Exactly solvable pieces for the spin-3/2 Heisenberg model on the Shastry–Sutherland lattice, J = (1, 3/4)

Spins 3/2 sit on the infinite Shastry–Sutherland lattice (a square lattice with orthogonal diagonal dimers, equivalent to the tiling 3².4.3.4). Its 2D cell has four sites (A1 to A4), and A2(−1,0) is A2 shifted by (−1,0) cells. Each cell's ten bonds form two symmetry classes:
class 1, J₁ = 1: A1–A2, A1–A2(−1,0), A1–A3, A1–A3(0,1), A2–A4, A2–A4(0,1), A3–A4, A3–A4(−1,0) (making a connected net)
class 2, J₂ = 3/4: A1–A4(−1,1), A2–A3 (making dimers)
H = Σ J Sᵢ·Sⱼ counts each bond once, with ħ = 1. Bound the ground-state energy per site, e.

Decimal bounds are rounded outwards (lower ones down, upper ones up). Gaps and percentages come from the printed numbers.

Let cₖ be the mean of ⟨S·S⟩ over class k. The classes have 2 and 1/2 bonds per site, so e = 2c₁ + (3/8)c₂. An operator inequality on a small piece, averaged over its symmetry copies, constrains c₁ and c₂ in any state. Minimizing e under such constraints gives a lower bound. A piece's sites are numbered as listed, and a sum of spins shares its letter with its quantum number.

Single bonds allow −15/4 ≤ c₁, c₂ ≤ 9/4, so e ≥ −285/32, with the optimum c = (−15/4, −15/4).

Stars.
(a) On the four-arm star {A1, A2, A3, A2(−1,0), A3(0,1)}, K = S₂+S₃+S₄+S₅ and T = S₁+K give S₁·K = (1/2)T(T+1) − (1/2)K(K+1) − 15/8, with minimum −21/2 at (K, T) = (6, 9/2) (next −9 at (5, 7/2), then −15/2 at (4, 5/2)). Its four bonds of class 1 give 4c₁ ≥ −21/2, which the last optimum's −15 violates.
(b) On the five-arm star {A1, A2, A3, A2(−1,0), A3(0,1), A4(−1,1)}, K = S₂+…+S₆ and T = S₁+K give S₁·K = (1/2)T(T+1) − (1/2)K(K+1) − 15/8, with minimum −51/4 at (K, T) = (15/2, 6) (next −45/4 at (13/2, 5), then −39/4 at (11/2, 4)). Its bonds 1–2, 1–3, 1–4, 1–5 (class 1) and 1–6 (class 2) give 4c₁ + c₂ ≥ −51/4, which the last optimum's −75/4 violates.
By (a) and (b), e = (1/8)(4c₁) + (3/8)(4c₁ + c₂) ≥ −21/16 − 153/32 = −195/32, now at c = (−21/8, −9/4).

Simplices.
(c) On the triangle {A1, A2, A3}, T = S₁+S₂+S₃ gives S₁·S₂ + S₁·S₃ + S₂·S₃ = (1/2)T(T+1) − 45/8, with minimum −21/4 at T = 1/2 (next −15/4 at 3/2, then −5/4 at 5/2). Its bonds 1–2, 1–3 (class 1) and 2–3 (class 2) give 2c₁ + c₂ ≥ −21/4, which the last optimum's −15/2 violates.
By (a) and (c), e = (5/16)(4c₁) + (3/8)(2c₁ + c₂) ≥ −105/32 − 63/32 = −21/4, now at c = (−21/8, 0).

Complete multipartite pieces gain nothing, as c = (−21/8, 0) still satisfies the one inequality kept for these pieces: 4c₁ ≥ −12, from equal weights on the square {A1, A4, A2, A3} (opposite corners first).

Pieces with weighted inner bonds.
(d) On the 5-site piece {A1, A2(−1,0), A3(0,1), A2, A3}, K = S₄+S₅, L = S₂+S₃+K and T = S₁+L give 2S₁·L + S₄·S₅ = T(T+1) − L(L+1) + (1/2)K(K+1) − 15/2, with minimum −75/4 at (K, L, T) = (2, 5, 7/2) and (3, 6, 9/2) (next −71/4 at (1, 4, 5/2)). Its bonds 1–2, 1–3, 1–4, 1–5 (class 1) and 4–5 (class 2), counted with their weights, give 8c₁ + c₂ ≥ −75/4, which the last optimum's −21 violates.
(e) On the 6-site piece {A1, A2, A3, A4(−1,1), A2(−1,0), A3(0,1)}, K = S₂+S₃, L = S₅+S₆, M = S₄+L, N = K+M and T = S₁+N give 10S₁·N + 6S₄·L + 5S₂·S₃ = 5T(T+1) − 5N(N+1) + 3M(M+1) − 3L(L+1) + (5/2)K(K+1) − 195/4, with minimum −429/4 at (K, L, M, N, T) = (2, 3, 3/2, 7/2, 2), (2, 3, 5/2, 9/2, 3), (3, 3, 3/2, 9/2, 3) and (3, 3, 5/2, 11/2, 4) (next −409/4 at (1, 3, 3/2, 5/2, 1) and (1, 3, 5/2, 7/2, 2)). Its bonds 1–2, 1–3, 1–5, 1–6, 4–5, 4–6 (class 1) and 1–4, 2–3 (class 2), counted with their weights, give 52c₁ + 15c₂ ≥ −429/4, which the last optimum's −273/2 violates.
By (d) and (e), e = (21/136)(8c₁ + c₂) + (1/68)(52c₁ + 15c₂) ≥ −1575/544 − 429/272 = −2433/544, now at c = (−87/34, 117/68).

Trial states give upper bounds.
Put A2 and A3 down and A1 and A4 up in every cell. Then 8 of 8 and 0 of 2 bonds are antiparallel, so c = (−9/4, 9/4) and e ≤ −117/32 = −3.65625.
On each antiparallel bond, with i up and j down, now apply exp(−2iθ SˣᵢSʸⱼ), and write s = sin θ, u = cos θ. These gates commute, and a partner of spin S shortens a site's mean spin by u^(2S). Summing 2S over a site's partners gives m = 12. With g = uᵐ⁻¹, a gated bond's ⟨S·S⟩ is multiplied by gᵢgⱼ + s(gᵢ + gⱼ), and any other's by u^(2S) for each partner that its ends don't share:
  c₁ = −(9/4)u²² − (9/2)su¹¹
  c₂ = (9/4)u¹²
At s = 0.1, c ≈ (−2.4403, 2.1183) and e ≤ −4.0862.

Each row keeps the pieces above it, except in the last column. Gaps run from the exact fractions above to the −4.0862 of the gated state, relative to its magnitude.
pieces added | inequalities kept for these pieces (the strongest for each left side) | e ≥ | gap | e ≥ from these and single bonds
single bonds | 4 | −8.9063 | 118% | −8.9063
stars | 5 | −6.0938 | 49% | −6.0938
simplices | 1 | −5.2500 | 28% | −6.6563
complete multipartite pieces | 1 | −5.2500 | 28% | −7.4063
pieces with weighted inner bonds | 98 | −4.4725 | 9.5% | −4.4725
The last column also rests on:
  for simplices, e = (5/4)c₁ + (3/8)(2c₁ + c₂) ≥ −75/16 − 63/32 = −213/32
  for complete multipartite pieces, e = (3/8)c₂ + (1/2)(4c₁) ≥ −45/32 − 6 = −237/32
Of the inequalities kept in all rows together, 99 aren't printed above, as no bound in the table needs them.

So −4.4725 ≤ e ≤ −4.0862. The gated state leaves slack 1.3459 in (d) and 12.1289 in (e). Multiplied by 21/136 and 1/68, that is 54% and 46% of the gap of 0.3863. With e ≤ −4.0862, single bonds and the lettered inequalities force −2.625 ≤ c₁ ≤ −2.007; c₂ ≥ −0.193.

Varying J₂ alone also uses:
  4c₁ + 2c₂ ≥ −19/2, from weights 2 (3–4) and 1 (1–3, 1–4, 2–3, 2–4) on the braced square {A1, A4, A2, A3}
  15c₁ + 7c₂ ≥ −69/2, from weights 4 (1–2, 1–3, 1–4, 1–5) and 3 (2–3, 4–5) on the bow tie {A1, A2, A3, A2(−1,0), A4(−1,1)}
  68c₁ + 21c₂ ≥ −567/4, from weights 14 (1–2, 1–3, 1–4, 1–5, 1–6), 7 (2–3) and 6 (4–5, 4–6) on the 6-site piece {A1, A2, A3, A4(−1,1), A2(−1,0), A3(0,1)}
The bound is then a broken line:
J₂ | optimal c | e ≥
0 to 1/2 | (−21/8, 9/4) | −21/4 + (9/8)J₂
1/2 to 15/13 | (−87/34, 117/68) | −87/17 + (117/136)J₂
15/13 to 21/17 | (−7/4, −13/12) | −7/2 − (13/24)J₂
21/17 to 28/15 | (−153/92, −879/644) | −153/46 − (879/1288)J₂
28/15 to 2 | (−5/4, −9/4) | −5/2 − (9/8)J₂